Bounds on the spin states of a square-planar d⁷ complex

The cluster has seven orbitals and 11 electrons, with model parameters in eV:
- ion A: orbitals xz, yz, xy, z² and x²−y² at ε = −21.8, with x²−y² raised by 2; U = 5, J = 0.8
- ligand L: orbitals z² and x²−y² at ε = 0; no interaction
Each atom has Σ εᵢnᵢ + U Σ nᵢ↑nᵢ↓, plus Kanamori's (U − 5J/2)nᵢnⱼ − 2J Sᵢ·Sⱼ + J(c†ᵢ↑c†ᵢ↓cⱼ↓cⱼ↑ + h.c.) for each pair of its orbitals. The hopping −t Σσ (c†ᵢσ cⱼσ + h.c.) has t = 1.2 for A(z²)–L(z²); t = 2.04 for A(x²−y²)–L(x²−y²). Ligand orbitals are named after the d orbitals whose symmetry they share.

E(S) is this finite model's lowest energy with total spin S, measured from −84.8 eV, the rounded minimum without hopping. Which spin is lowest, and how much of the Hilbert space does a proof need?

Bounds are rounded outwards (lower ones down, upper ones up, after a tiny safety margin that can shift even round values). Unless stated otherwise, differences and percentages come from the printed numbers.

Write n(s) for an atom with n electrons and spin s. The atomic multiplets used below are
- A: 7(3/2) at −84.8; 7(1/2) at −83.924, −80.4 and −77.676; 8(1) at −82.8 and −80.8; 8(0) at −82.778, −81.2, −79.2 and −75.622; 9(1/2) at −78.2 and −76.2; 10(0) at −69
- L: 0 for any filling

Sort the states of spin S into classes by the multiplet on each atom. If a state's parts have lengths xₖ, then ⟨H⟩ ≥ Σ fₖxₖ² − 2Σ τₖₗxₖxₗ, where fₖ is class k's atomic energy and τₖₗ, for l < k, is the norm of the hopping between two classes. So this comparison matrix's lowest eigenvalue bounds E(S) from below. H also conserves the parity of the electron count in each of {A(z²), L(z²)}, {A(x²−y²), L(x²−y²)}, A(xz), A(yz) and A(xy), so each parity sector can have its own matrix, and E(S) is at least the least of their bounds. Numerically a lowest state lies in (odd, even, even, even, even) for S = 1/2 and (odd, odd, even, odd, even) for S = 3/2. There the matrix has 12 classes for S = 1/2 and four classes for S = 3/2.

class | A L | f | τ to earlier rows, S = 1/2 | τ to earlier rows, S = 3/2 | x² at the bound, S = 1/2 | true weight
1 | 7(3/2) 4(0) | 0 | no such state | – | – | –
2 | 7(1/2) 4(0) | 0.876 | – | no such state | 0.440 | 0.461
3 | 8(1) 3(1/2) | 2 | 2.43 to 2 | 1.20 to 1 | 0.298 | 0.306
4 | 8(0) 3(1/2) | 2.022 | 1.19 to 2 | no such state | 0.113 | 0.109
5 | 8(0) 3(1/2) | 3.6 | 1.40 to 2 | no such state | 0.062 | 0.052
6 | 8(1) 3(1/2) | 4 | no such state | 2.04 to 1 | – | –
7 | 7(1/2) 4(0) | 4.4 | – | no such state | 0.00005 | <10⁻⁵
8 | 8(0) 3(1/2) | 5.6 | 0.137 to 2, 1.20 to 7 | no such state | 0.002 | 0.00007
9 | 9(1/2) 2(0) | 6.6 | 1.04 to 3, 1.40 to 4, 0.600 to 5 | no such state | 0.020 | 0.012
10 | 9(1/2) 2(1) | 6.6 | 0.600 to 3, 2.43 to 4, 1.04 to 5 | no such state | 0.030 | 0.029
11 | 7(1/2) 4(0) | 7.124 | 0.569 to 3, 0.0335 to 4, 0.329 to 5, 0.584 to 8 | no such state | 0.002 | 0.002
12 | 9(1/2) 2(0) | 8.6 | 2.50 to 3, 0.138 to 4, 1.44 to 5, 1.04 to 8 | no such state | 0.030 | 0.027
13 | 9(1/2) 2(1) | 8.6 | no such state | 2.04 to 3, 1.20 to 6 | – | –
14 | 8(0) 3(1/2) | 9.178 | 0.0381 to 2, 0.331 to 9, 0.574 to 10, 1.05 to 11, 0.584 to 12 | no such state | 0.0008 | 0.0003
15 | 10(0) 1(1/2) | 15.8 | 1.44 to 9, 2.50 to 10, 1.20 to 12 | no such state | 0.002 | 0.002

With their entries unrounded, the matrices' lowest eigenvalues are at least −2.265 and −1.369. Next, keep all states below a cut in f. Alone they give an upper bound. Keeping their coupling to the rest, whose own block is replaced by floors from its comparison matrix, gives a lower bound. For S = 1/2 the cuts keep 4, 29, 84 and 110 of 112 states. The last row is a verified diagonalization, and the others took 0.2 s in all.

method | E(1/2) | E(3/2)
classes by charge alone | ≥ −2.433 | ≥ −1.793
classes by multiplet | ≥ −3.117 | ≥ −1.448
classes by multiplet and parity | ≥ −2.265 | ≥ −1.369
cut at 1 eV | [−2.265, 0.876] | [−1.369, 0.001]
cut at 3 eV | [−2.265, −1.326] | [−1.369, −0.562]
cut at 6 eV | [−2.265, −1.564] | [−1.369, −1.238]
cut at 10 eV | [−2.162, −2.129] | [−1.369, −1.368]
all states | [−2.1617, −2.1616] | [−1.3681, −1.3680]

For S = 1/2 the multiplet bound in the sector shown misses the last row's upper end by 0.1034 eV, or 4.8% of |E(1/2)|, which measures the gain from hopping. Making the true state's couplings between classes all negative accounts for 71% of the unrounded slack; that part is interference around loops of classes. Finer classes needn't help: for S = 1/2, splitting the charge classes by multiplet lowers the bound. The ground state is a doublet, and the quartet is 793.5 to 793.7 meV higher. Given its upper bound, the rows down to classes by charge alone already exclude the other spin shown.

With every hopping scaled, the bound by multiplet and parity and a numerical eigenvector give these brackets.

factor | E(1/2) | E(3/2) | width/|E(1/2)|
0.25 | [0.5027, 0.5053] | [−0.10744, −0.10743] | –
0.5 | [−0.272, −0.252] | [−0.40421, −0.40420] | 7.9%
1.5 | [−4.560, −4.329] | [−2.59945, −2.59944] | 5.3%
2 | [−7.014, −6.638] | [−3.96566, −3.96565] | 5.7%